Temple's inequality for the transverse-field Ising model on an open chain of five sites

The bonds ⟨ij⟩ are 1–2, 2–3, 3–4, 4–5. With Pauli matrices, H = Σ J ZᵢZⱼ − Σ h Xᵢ. Enclose the lowest eigenvalue E₀ for
  J = 2; h = 3

Bounds on energies and overlaps are rounded outwards (lower ones down, upper ones up). Percentages come from the rounded numbers as printed.

No off-diagonal element is positive, so by Perron–Frobenius some ground state is nonnegative and has every symmetry. Up to the site permutation (1 5)(2 4), and flipping all spins, the amplitudes (with their weights) are ψ₁ on ↑↑↑↑↑ (2), ψ₂ on ↓↑↑↑↑ (4), ψ₃ on ↑↓↑↑↑ (4), ψ₄ on ↑↑↓↑↑ (2), ψ₅ on ↓↓↑↑↑ (4), ψ₆ on ↓↑↓↑↑ (4), ψ₇ on ↓↑↑↓↑ (4), ψ₈ on ↓↑↑↑↓ (2), ψ₉ on ↑↓↓↑↑ (4), ψ₁₀ on ↑↓↑↓↑ (2). The weight w counts the configurations that share an amplitude. H is symmetric for the squared norm Σ wψ², and ⟨H⟩ = Σ wψ(Hψ)/Σ wψ². On the amplitudes, H acts as
  (Hψ)₁ = 8ψ₁ − 6ψ₂ − 6ψ₃ − 3ψ₄
  (Hψ)₂ = −3ψ₁ + 4ψ₂ − 3ψ₅ − 3ψ₆ − 3ψ₇ − 3ψ₈
  (Hψ)₃ = −3ψ₁ − 3ψ₅ − 3ψ₇ − 3ψ₉ − 3ψ₁₀
  (Hψ)₄ = −3ψ₁ − 6ψ₆ − 6ψ₉
  (Hψ)₅ = −3ψ₂ − 3ψ₃ + ψ₅ − 3ψ₆ − 3ψ₉
  (Hψ)₆ = −3ψ₂ − 3ψ₄ − 3ψ₅ − 4ψ₆ − 3ψ₇ − 3ψ₁₀
  (Hψ)₇ = −3ψ₂ − 3ψ₃ − 3ψ₆ − 7ψ₇ − 3ψ₉
  (Hψ)₈ = −6ψ₂ − 6ψ₉ − 3ψ₁₀
  (Hψ)₉ = −3ψ₃ − 3ψ₄ − 3ψ₅ − 3ψ₇ − 3ψ₈
  (Hψ)₁₀ = −6ψ₃ − 6ψ₆ − 3ψ₈ − 8ψ₁₀

Delete row and column 6. What is left maps (1, 1, 2, 1, 1, 2, 2, 2, 3) to (−13, −14, −27, −15, −14, −29, −27, −24, −42), so none of its levels is below the smallest entry-by-entry ratio of the second vector to the first (Barta). By interlacing, the second level of these equations is at least β = −15. Then ⟨(H − E₀)(H − β)⟩ ≥ 0 gives E₀ ≥ ⟨H⟩ − σ²/(β − ⟨H⟩), for a state of variance σ² with ⟨H⟩ < β (Temple), while E₀ ≤ ⟨H⟩.

ψ = (1, 1, 2, 2, 1, 2, 2, 2, 2, 4) has Hψ = (−16, −20, −30, −27, −20, −38, −35, −30, −27, −62), and
  ⟨ψ|ψ⟩ = 2 + 4 + 16 + 8 + 4 + 16 + 16 + 8 + 16 + 32 = 122
  ⟨ψ|Hψ⟩ = −32 − 80 − 240 − 108 − 80 − 304 − 280 − 120 − 216 − 496 = −1956
  ⟨Hψ|Hψ⟩ = 512 + 1600 + 3600 + 1458 + 1600 + 5776 + 4900 + 1800 + 2916 + 7688 = 31850
So ⟨H⟩ = −1956/122 = −978/61 ≤ −16.0327 and σ² = 31850/122 − (1956/122)² ≈ 4.0153. In terms of the three sums, Temple's bound is (β⟨ψ|Hψ⟩ − ⟨Hψ|Hψ⟩)/(β⟨ψ|ψ⟩ − ⟨ψ|Hψ⟩), so E₀ ≥ [−15·(−1956) − 31850]/[−15·122 + 1956] = −1255/63 ≥ −19.9207.

ψ = (4, 5, 7, 7, 5, 10, 9, 7, 6, 14) has Hψ = (−61, −85, −114, −108, −79, −160, −147, −108, −105, −235), and
  ⟨ψ|ψ⟩ = 32 + 100 + 196 + 98 + 100 + 400 + 324 + 98 + 144 + 392 = 1884
  ⟨ψ|Hψ⟩ = −488 − 1700 − 3192 − 1512 − 1580 − 6400 − 5292 − 1512 − 2520 − 6580 = −30776
  ⟨Hψ|Hψ⟩ = 7442 + 28900 + 51984 + 23328 + 24964 + 102400 + 86436 + 23328 + 44100 + 110450 = 503332
So ⟨H⟩ = −30776/1884 = −7694/471 ≤ −16.3354 and σ² = 503332/1884 − (30776/1884)² ≈ 0.3142. Then E₀ ≥ [−15·(−30776) − 503332]/[−15·1884 + 30776] ≥ −16.5708. This state's squared overlap with the ground state is at least (β − ⟨H⟩)/(β − E₀) (Eckart), and so by the lower bound at least 0.850.

Hence −16.5708 ≤ E₀ ≤ −16.3354, a gap of 2.8% of the trial energy's depth below the best unsymmetrized configuration (at −8). Numerically (uncertified) E₀ ≈ −16.3514, so the lower bound has 93% of the slack.